Building Bazley's bound for ¹A₁, ³B₂ and ³A₁ in C₃¹⁶⁺ (isosceles triangle with apex angle 90°, R = 1 bohr)

Two electrons move in the continuum around fixed nuclei: C(1) and C(3) are each a distance R from C(2), at an angle of 90°, where R = 1. In atomic units Ĥ = h₁ + h₂ + 1/r₁₂, with h = −∇²/2 − 6/r_C(1) − 6/r_C(2) − 6/r_C(3). Energies omit the nuclear repulsion, 2·36/1 + 36/1.4142 ≈ 97.456. The point group is C2v, with C(1) at (0, 0.71, −0.24), C(2) at (0, 0, 0.47) and C(3) at (0, −0.71, −0.24). In each of the sectors ¹A₁ (totally symmetric), ³B₂ (transforming like y) and ³A₁, the levels are E₀ ≤ E₁ ≤ …, with each multiplet counted once. Which configurations carry the lower bound on E₀?

Bounds are rounded outwards (lower ones down, upper ones up). Gaps and percentages come from the printed numbers.

The states of h below −7.05 are counted by the eigenvalues above 1 of its Birman–Schwinger kernel. Expanding that in 1950 Sturmians, with a bound on the rest, shows that eigenvalue number 31 is at most 0.994, so there are only 30: 13×a₁ + 8×b₂ + 6×b₁ + 3×a₂. Gaussian orbitals |i⟩ approximate those, and 3×b₂ + 4×a₁ + a₂ + 2×b₁ more, marked °, allow for correlation. Bounds on their residuals prove h ≥ Σ eᵢ|i⟩⟨i| − 7.05(1 − P), where P projects on all 40. These are the main ones used below, with their radius about the centre of charge, their mean inverse distance from each kind of centre (which shows where they sit) and their e:

orbital | √⟨r²⟩ | ⟨1/r_C(1)⟩ | ⟨1/r_C(2)⟩ | e
1a₁ | 0.544 | 1.17 | 5.53 | −30.375
1b₂ | 0.776 | 3.36 | 1.03 | −28.364
2a₁ | 0.761 | 3.17 | 1.52 | −28.290
3a₁ | 0.610 | 1.51 | 1.79 | −17.476
2b₂ | 0.78 | 1.29 | 1.78 | −16.013
4a₁ | 0.90 | 1.23 | 1.45 | −14.527
5a₁ | 1.0 | 0.96 | 1.45 | −13.467
3b₂ | 1.1 | 1.29 | 0.96 | −12.337
6a₁ | 1.2 | 1.04 | 1.11 | −11.771
11a₁ | 1.7 | 0.66 | 0.84 | −8.056
17a₁° | 1.2 | 1.24 | 3.47 | −3.074

Without repulsion a configuration has its bare energy, the sum of its e. A state with an electron outside P is only known to lie above −30.375 − 7.05 = −37.425, a ceiling on every bound from these orbitals. Bazley's projection restores part of the repulsion: by Cauchy–Schwarz, 1/r₁₂ is at least the operator that is (Q r₁₂ Q)⁻¹ on a set Q of configurations and 0 elsewhere, so that replacement lowers every level. A bound is set either by an eigenvalue of the matrix inside Q or by something left outside. Q starts from the lowest configuration. Each later step adds the lowest one outside if that holds the bound down, and otherwise the one that gains most at that step. The first few give a certificate: with their bare energies D on a diagonal and a rounded matrix M ≥ Q r₁₂ Q, completing squares in D + M⁻¹ − x leaves as many negative ones as there are eigenvalues below x. That is done with the exact M⁻¹ and shown rounded, without terms under 0.0005, and rounding M and x can leave it a little below the table's row for the same configurations. The conclusions use each table's last row, and not these short certificates.

¹A₁ has 17·18/2 (a₁⊗a₁) + 11·12/2 (b₂⊗b₂) + 8·9/2 (b₁⊗b₁) + 4·5/2 (a₂⊗a₂) = 265 configurations. From above, 256 correlated Gaussians give −58.1219, which leaves 2.6281 to recover from bare (1a₁)².

added to Q | its bare energy | bound set by | E₀ ≥ | recovered
(1a₁)² | −30.375 − 30.375 = −60.750 | 1a₁ 2a₁ | −58.665 | 79.3%
1a₁ 2a₁ | −30.375 − 28.290 = −58.665 | Q's matrix | −58.575 | 82.8%
1a₁ 5a₁ | −30.375 − 13.467 = −43.842 | Q's matrix | −58.555 | 83.5%
1a₁ 17a₁° | −30.375 − 3.074 = −33.449 | Q's matrix | −58.542 | 84.0%
1a₁ 11a₁ | −30.375 − 8.056 = −38.431 | Q's matrix | −58.531 | 84.4%
1a₁ 4a₁ | −30.375 − 14.527 = −44.902 | Q's matrix | −58.520 | 84.9%
(2a₁)² | −28.290 − 28.290 = −56.580 | Q's matrix | −58.511 | 85.2%
all 265 |  | Q's matrix | −58.400 | 89.4%

For the first three, with x = −58.558:

rows of M | rows of M⁻¹, to four decimals | diagonal of D + M⁻¹ − x
0.456  −0.216  −0.075 | 2.5028  0.5964  0.1659 | 0.3108
−0.216  0.895  0.041 | 0.5964  1.2616  −0.0071 | 1.1546
−0.075  0.041  0.984 | 0.1659  −0.0071  1.0292 | 15.7452

The quadratic form is about 15.745(v₃ + 0.011v₁)² + 1.155(v₂ + 0.517v₁)² + 0.0009v₁². Outside Q nothing is below (1b₂)² at −56.728, so E₀ ≥ −58.558, against the table's −58.555.

³B₂ has 17·11 (a₁⊗b₂) + 8·4 (b₁⊗a₂) = 219 configurations. From above, 256 correlated Gaussians give −57.5506, which leaves 1.1884 to recover from bare 1a₁ 1b₂.

added to Q | its bare energy | bound set by | E₀ ≥ | recovered
1a₁ 1b₂ | −30.375 − 28.364 = −58.739 | Q's matrix | −57.779 | 80.8%
2a₁ 2b₂ | −28.290 − 16.013 = −44.303 | Q's matrix | −57.770 | 81.5%
1b₂ 3a₁ | −28.364 − 17.476 = −45.840 | Q's matrix | −57.762 | 82.2%
1a₁ 2b₂ | −30.375 − 16.013 = −46.388 | Q's matrix | −57.757 | 82.6%
1a₁ 3b₂ | −30.375 − 12.337 = −42.712 | Q's matrix | −57.753 | 83.0%
1b₂ 2a₁ | −28.364 − 28.290 = −56.654 | Q's matrix | −57.749 | 83.3%
1b₂ 5a₁ | −28.364 − 13.467 = −41.831 | Q's matrix | −57.746 | 83.6%
all 219 |  | Q's matrix | −57.730 | 84.9%

For the first three, with x = −57.763:

rows of M | rows of M⁻¹, to four decimals | diagonal of D + M⁻¹ − x
1.042  −0.101  −0.087 | 0.9781  0.1020  0.1015 | 0.0021
−0.101  1.054  −0.086 | 0.1020  0.9667  0.0995 | 14.4267
−0.087  −0.086  0.925 | 0.1015  0.0995  1.0999 | 13.0229

The quadratic form is about 14.427(v₂ + 0.007v₁ + 0.007v₃)² + 13.022(v₃ + 0.008v₁)² + 0.0006v₁². Outside Q nothing is below 1b₂ 2a₁ at −56.654, so E₀ ≥ −57.763, against the table's −57.762.

³A₁ has 17·16/2 (a₁⊗a₁) + 11·10/2 (b₂⊗b₂) + 8·7/2 (b₁⊗b₁) + 4·3/2 (a₂⊗a₂) = 225 configurations. From above, 256 correlated Gaussians give −57.4361, which leaves 1.2289 to recover from bare 1a₁ 2a₁.

added to Q | its bare energy | bound set by | E₀ ≥ | recovered
1a₁ 2a₁ | −30.375 − 28.290 = −58.665 | Q's matrix | −57.676 | 80.5%
1b₂ 2b₂ | −28.364 − 16.013 = −44.377 | Q's matrix | −57.668 | 81.1%
2a₁ 3a₁ | −28.290 − 17.476 = −45.766 | Q's matrix | −57.661 | 81.7%
1a₁ 3a₁ | −30.375 − 17.476 = −47.851 | Q's matrix | −57.657 | 82.0%
2a₁ 5a₁ | −28.290 − 13.467 = −41.757 | Q's matrix | −57.653 | 82.4%
1a₁ 4a₁ | −30.375 − 14.527 = −44.902 | Q's matrix | −57.649 | 82.7%
1a₁ 6a₁ | −30.375 − 11.771 = −42.146 | Q's matrix | −57.646 | 82.9%
all 225 |  | Q's matrix | −57.626 | 84.5%

For the first three, with x = −57.663:

rows of M | rows of M⁻¹, to four decimals | diagonal of D + M⁻¹ − x
1.011  −0.094  −0.075 | 1.0046  0.0940  0.0913 | 0.0026
−0.094  1.086  −0.084 | 0.0940  0.9362  0.0940 | 14.2222
−0.075  −0.084  0.912 | 0.0913  0.0940  1.1127 | 13.0097

The quadratic form is about 14.222(v₂ + 0.007v₁ + 0.007v₃)² + 13.009(v₃ + 0.007v₁)² + 0.0014v₁². Outside Q nothing is below 1a₁ 3a₁ at −47.851, so E₀ ≥ −57.663, against the table's −57.661.

Taking out of the full Q every configuration with an orbital of one symmetry lowers the bounds by:

orbitals | ¹A₁ | ³B₂ | ³A₁
a₁ | 2.350 (to bare (1a₁)²) | 1.009 (to bare 1a₁ 1b₂) | 1.039 (to bare 1a₁ 2a₁)
b₂ | 0.031 | 1.009 (to bare 1a₁ 1b₂) | 0.012
b₁ | 0.013 | 0.001 | 0.001
a₂ | under 0.001 | 0.001 | under 0.001

The full bounds took 17 s. In the vector that attains each (uncertified), the slack comes from the projected repulsion and from replacing h by e. Those two parts reach from the unrounded bound up to that vector's own true energy, and so need not add up to the gap to the Gaussians' upper bound. That gap is also given relative to the ionization energy (the ion's ground energy, from a separate trial function, less this level's upper bound: −30.258 + 58.121 = 27.863 for ¹A₁, −30.258 + 57.550 = 27.292 for ³B₂, −30.258 + 57.436 = 27.178 for ³A₁).

sector | leading weights | true − projected repulsion | ⟨h₁ + h₂⟩ − bare | gap
¹A₁ | (1a₁)² 0.696, 1a₁ 2a₁ 0.293, (1b₂)² 0.0048 | 1.8092 − 1.6854 = 0.1238 | 0.1878 | 0.2781 (1.0%)
³B₂ | 1a₁ 1b₂ 0.998, 1b₂ 2a₁ 0.0017 | 1.0095 − 1.0026 = 0.0069 | 0.1758 | 0.1794 (0.66%)
³A₁ | 1a₁ 2a₁ 0.999 | 1.0429 − 1.0353 = 0.0076 | 0.1855 | 0.1899 (0.70%)